Enclosing the natural occupation numbers of triplet SiC

SiC has a bond of 1.71 Å, with z pointing from Si to C. Ĥ is the Coulomb Hamiltonian of 8 electrons (12 more are frozen) in 8 orbitals: 5σ² 6σ² 2π³ 7σ¹ of Hartree–Fock (ROHF) in cc-pVTZ, and the 3 virtual combinations closest to the STO-3G space. Its rounded integrals define a finite-basis problem, not the continuum one. Energies are in mEh, with totals counted from E(ROHF) = −326.623 Eh. The spin-averaged Fock levels are 5σ −831 (64% on C), 6σ −461 (87% on Si), 2π −332/−171, 7σ −199 (88% on C), 3π 202/204 and 8σ 580 (65% on Si). Percentages are uncertified weights of orbitals on atoms and, below, of vectors in excitations i → a of the ROHF determinant (only the largest are listed).

ψ is the lowest of 592 ³B₂ states (in C₂v), and n₁ ≥ … ≥ n₈ are the eigenvalues of its spin-summed one-electron density matrix. Given sharp floors L under its energy and β under the next level, bound them from the energies E and occupations of trial states φ: Ritz vectors in the Hartree–Fock determinant's Krylov spaces. Bounds are rounded outwards. Widths are taken from the printed bounds; other table entries, intermediate steps and diagnostics use unrounded values.

As an exception, sums of occupations come from their rounded bounds. The margin (±) from Weyl's inequality is rounded up.

The second ³B₂ level (58% 6σ → 7σ), rounded down, is β = 69. A verified Cholesky factorization of Ĥ − β plus a rank-one term proves that only ψ lies below it (this step needs the whole matrix, and is not timed below). A converged Temple bound gives L ≈ −78.17843. By Eckart, the angle between φ and ψ has sin²θ ≤ (E − L)/(β − L). Half of any orbital's occupation is a probability, sin²α, and no measurement separates two states by more than their angle, so α moves by at most θ. By min–max this holds for each n_k.

Krylov 4 lies 3.7852 above L, so θ ≤ arcsin √(3.7852/147.178) ≈ 0.1611. Its n₆ = 0.0745 has α = 0.1942, so ψ's lies between 2 sin²(0.1942 − θ) and 2 sin²(0.1942 + θ), in [0.002, 0.243]. Its n₃ = 1.9336 has α = 1.3875, so ψ's lies between 2 sin²(1.3875 − θ) and 2 sin²(1.3875 + θ), in [1.772, 2]. Weyl's inequality with the trace distance gives only n₆ = 0.0745 ± 0.321, which does not even prove it positive. The last column divides by the uncertified true n₆ = 0.0864.
φ | dimension | ms to find φ | E − L | θ ≤ | true θ (uncertified) | n₃ of φ | of ψ | n₆ of φ | of ψ | width/n₆
ROHF | 1 | <0.1 | 78.2 | 0.817 | 0.33 | 2 | [0.937, 2] | 0 | [0, 1.063] | 12
Krylov 2 | 2 | 1 | 17.7 | 0.355 | 0.20 | 1.9693 | [1.575, 2] | 0.0352 | [0, 0.440] | 5.1
Krylov 4 | 4 | 2 | 3.79 | 0.162 | 0.13 | 1.9336 | [1.772, 2] | 0.0745 | [0.002, 0.243] | 2.8
Krylov 6 | 6 | 3 | 1.08 | 0.0859 | 0.066 | 1.9194 | [1.838, 1.974] | 0.0877 | [0.031, 0.172] | 1.6
Krylov 8 | 8 | 3 | 0.227 | 0.0394 | 0.030 | 1.9168 | [1.882, 1.946] | 0.0899 | [0.060, 0.126] | 0.76
Krylov 12 | 12 | 4 | 0.0174 | 0.0109 | 0.0084 | 1.9202 | [1.911, 1.929] | 0.0870 | [0.078, 0.097] | 0.22
Krylov 16 | 16 | 6 | 0.000437 | 0.00173 | 0.00099 | 1.9206 | [1.9192, 1.9220] | 0.0865 | [0.0850, 0.0880] | 0.035

With Krylov 16's θ ≤ 0.00173:
occupation | φ's natural orbital | in φ | α | in ψ
n₁ | 98% 5σ | 1.9831 | 1.4787 | [1.9824, 1.9837]
n₂ | 97% 6σ | 1.9513 | 1.4141 | [1.9502, 1.9524]
n₃ | 100% 2π | 1.9206 | 1.3702 | [1.9192, 1.9220]
n₄ | 99% 7σ | 1.0118 | 0.7913 | [1.0083, 1.0153]
n₅ | 100% 2π | 0.9823 | 0.7765 | [0.9788, 0.9858]
n₆ | 100% 3π | 0.0865 | 0.2095 | [0.0850, 0.0880]
n₇ | 100% 3π | 0.0441 | 0.1491 | [0.0430, 0.0452]
n₈ | 100% 8σ | 0.0204 | 0.1012 | [0.0197, 0.0212]

The weak occupations, from n₆ on, add up to [0.1477, 0.1544], while 8 less the others gives [0.140, 0.162]. Between 0.02 and 1.98, a common rule for choosing active orbitals, lie n₂ to n₇, and n₈ remains undecided. Lowering L by 0.1 would widen n₆ to [0.066, 0.109], by 1 to [0.032, 0.166] and by 10 to [0, 0.402].

Varying Si–C, with new orbitals, Krylov 16 gives:
Si–C | E − L | β − L | θ ≤ | n₃ of φ | of ψ | n₆ of φ | of ψ
1.50 Å | 0.000272 | 152 | 0.00134 | 1.9447 (2π) | [1.9438, 1.9457] | 0.0621 (3π) | [0.0611, 0.0631]
1.71 Å | 0.000437 | 147 | 0.00173 | 1.9206 (2π) | [1.9192, 1.9220] | 0.0865 (3π) | [0.0850, 0.0880]
2.00 Å | 0.000567 | 131 | 0.00209 | 1.8736 (2π) | [1.8715, 1.8756] | 0.1336 (3π) | [0.1314, 0.1357]
2.30 Å | 0.00124 | 105 | 0.00343 | 1.8178 (2π) | [1.8138, 1.8218] | 0.1907 (3π) | [0.1866, 0.1948]
2.70 Å | 0.00948 | 68 | 0.0118 | 1.7959 (2π) | [1.781, 1.810] | 0.2194 (3π) | [0.204, 0.235]

So n₆ rises at each step from 1.50 Å to 2.70 Å.